The spin of five strongly repelling electrons on a seven-site cluster with 17 bonds

The seven sites have one orbital each, and the 17 bonds are 1–2–3–4–5–6, 1–3, 1–4, 1–5, 1–6, 2–4, 2–5, 2–6, 2–7, 3–5, 3–6, 3–7 and 4–6. The Hamiltonian is H = −t Σ hᵢⱼ + U Σ nᵢ↑nᵢ↓, where hᵢⱼ = Σσ (c†ᵢσ cⱼσ + h.c.) hops along a bond. Here t = −1, so energies are in units of |t|.

This finite Hubbard model holds five electrons, and E(S) is its lowest energy with total spin S. Which spin does the ground state have at large U, and from which U on can that be proved?

Each U that suffices for the proof is rounded up, and any U up to which a trial state wins is rounded down. Ratios come from the printed numbers.

The one-electron levels are −1.7887, −1 (four times), 0.6532 and 5.1355. The fully polarized state fills the lowest five, for an energy of −5.7887 at any U. Let T be the hopping, P project on states with no doubly occupied site, and Q = 1 − P. At U = ∞ only PTP is left.

S | multiplets in P | in Q | lowest of T | lowest of PTP
1/2 | 105 | 385 | −6.5774 | −5.0000
3/2 | 84 | 140 | −6.5774 | −5.2731
5/2 | 21 | 0 | −5.7887 | −5.7887

The sextet wins at U = ∞, and since that state feels no repulsion, its energy E* ≈ −5.7887 is an upper bound at every U. For another spin, let γ be the height of PTP above E*, and κ the depth of T below E*, so that Q(H − E*)Q ≥ U − κ. With B = QTP, the Schur complement shows that this spin lies above E* once U > κ + ‖B(PTP − E*)⁻¹B†‖, and more crudely once U > κ + ‖B‖²/γ. For S = 3/2 the crude value is about 0.7887 + 22.28/0.5156. Keeping all of QHQ gives the exact U at which the spin passes E*. Each value is rounded up and verified (0.2 s in all), and covers every larger U.

S | κ | γ | ‖B‖² | U that suffices: crude | with the resolvent | with all of QHQ
1/2 | 0.7887 | 0.7887 | 27.44 | 35.6 | 6.15 | 1.9
3/2 | 0.7887 | 0.5156 | 22.28 | 44.1 | 8.76 | 4.58

So the ground state is a sextet for every U ≥ 4.58. The crude test asks for 9.6 times that, and the resolvent for 1.91 times. A trial state with S = 3/2 beats E* at U = 4.57 and below. Uncertified values of E(S) − E*, for the spins that depend on U, are:

U | S = 1/2 | S = 3/2
0.5 | −0.527 | −0.621
1 | −0.310 | −0.485
2 | 0.028 | −0.282
5 | 0.445 | 0.029
10 | 0.576 | 0.223

Other electron numbers N < 7 go the same way.

N | E* | other S | κ | γ | ‖B‖² | U with the resolvent | with all of QHQ
2 | −2.9419 (S = 0) | 1 | −0.1532 | 0.1532 | 0.00 | 0 | 0
3 | −3.9238 (S = 1/2) | 3/2 | −0.1351 | 0.1351 | 0.00 | 0 | 0
4 | −4.9067 (S = 0) | 1 | 0.6707 | 0.0196 | 23.18 | 53.1 | 49.6
4 | the same | 2 | −0.1180 | 0.1180 | 0.00 | 0 | 0
6 | −5.1355 (S = 3) | 0 | 2.4419 | 1.8581 | 29.00 | 10.9 | 5.46
6 | the same | 1 | 2.4419 | 1.0029 | 26.18 | 13.3 | 8.26
6 | the same | 2 | 2.4419 | 0.0764 | 20.00 | 58.1 | 54.2